Delsarte–Yudin bounds for 39 pure states on ℂP⁴ with the long-range repulsion −r

N = 39 pure states of a system with 5 levels act as classical particles. Unit vectors x and y have the distance r = √(1 − |⟨x,y⟩|²). The energy E sums −r over all 741 pairs, and E₀ is its minimum.

Bounds are rounded outwards (lower ones down, upper ones up). Gaps come from the printed bounds, and shares of the gap are rounded so that they add up.

With t = |⟨x,y⟩|², a pair has f(t) = −(1 − t)^(1/2). The zonal polynomials of ℂP⁴ are P₁ = (5t − 1)/4, P₂ = (21t² − 12t + 1)/10, P₃ = (84t³ − 84t² + 21t − 1)/20, P₄ = (330t⁴ − 480t³ + 216t² − 32t + 1)/35, … By the addition theorem, each structure factor S_k = 1 + (2/39) Σ_pairs P_k(t) is a sum of squares. For h = Σ c_k P_k,
E = 760.5 c₀ − 19.5 h(1) + Σ_pairs (f − h) + 19.5 Σ_(k≥1) c_k S_k,
so E₀ ≥ 760.5 c₀ − 19.5 h(1) if h ≤ f and c₁, c₂, … ≥ 0.

Where should h touch f? The uniform moments are ⟨t^j⟩ = 1/5, 1/15, 1/35, … If S₁ to S_m vanished, a particle's 38 partners would have Σ t^j = 39⟨t^j⟩ − 1 = 34/5, 8/5, 4/35, … up to j = m. Rule m, the Gauss or Radau quadrature for these sums, puts w partners at each root t of a polynomial. As f's derivatives are nonnegative, its Hermite interpolant there is an h ≤ f. Each has c_k ≥ 0, and proves E₀ ≥ 19.5 Σ w f. The last column is the rule's own 1 + Σ w P_(m+1)(t), which no real configuration can make negative. All entries are calculated from the unrounded t and w.
m | polynomial | t (w) | f(t) | lower bound | S_(m+1)
1 | 95t − 17 | 0.179 (38) | −0.9061 | −671.44 | −0.80
2 | t(17t − 4) | 0 (9.1), 4/17 (28.9) | −1.000, −0.8745 | −670.2602 | 1.1
At m = 3, 49t² + 22t − 6 has a root outside (0, 1). Rule 2 has S₄ = 1.4, S₅ = 0.59, S₆ = 1.2, S₇ = 0.96, S₈ = 0.98, and nothing negative up to k = 14, so by duality those degrees add nothing.

For an explicit h of degree 2, round the nodes to 0, 0.25, 0.25 (doubled where h is tangent). Calculated unrounded and shown to 7 decimals, f's divided differences are
order 0: −1, −0.8660254, −0.8660254
order 1: 0.5358984, 0.5773503
order 2: 0.1658075
h = −1 + 0.5358984t + 0.1658075t(t − 0.25)
= −1 + 0.4944465t + 0.1658075t²
= −0.8900569 + 0.4713549 P₁ + 0.078956 P₂.
Here f − h = t(t − 0.25)² f⁽³⁾(ξ)/6 ≥ 0, h(1) = −0.339746 and E₀ ≥ −670.264.

The best of 1000 numerical descents has, numerically, 39 inequivalent sites, with t from 2×10⁻⁵ to 0.364. Its verified energy gives −670.2602 ≤ E₀ ≤ −670.2131. Random positions average −658.67, so the correlation energy (the amount that the upper bound saves) is 11.54. Relative to the correlation energy, the gap is 11% at degree 1 and 0.41% at 2.

Of the remaining gap of 0.0471, Σ (f − h) supplies 91.1% (all shares are uncertified, and from unrounded values). Here the trial's pairs are assigned to the relaxed optimum's nearest shell in t:
r | partners, relaxed | partners, trial | share of gap
0.874 | 28.9 | 27.54 | 55.8%
1.000 | 9.10 | 10.46 | 35.3%
The S_k supply 8.9%. Forbidding P_k at degree 2 adds the last column to the relative gap. A 0 means zero within the solvers' tolerance.
k | c_k | relaxed S_k | trial S_k | share of gap | loss
1 | 0.471 | 0 | 7.9×10⁻⁶ | 0.2% | 613%
2 | 0.0775 | 0 | 0.0027 | 8.7% | 10%

No slack term can exceed the gap, so a ground state has every r ≥ 0.46 (by interval bounds on the last f − h; the trial's least is 0.797) and S₁ ≤ 0.0471/(19.5c₁) ≤ 0.0052.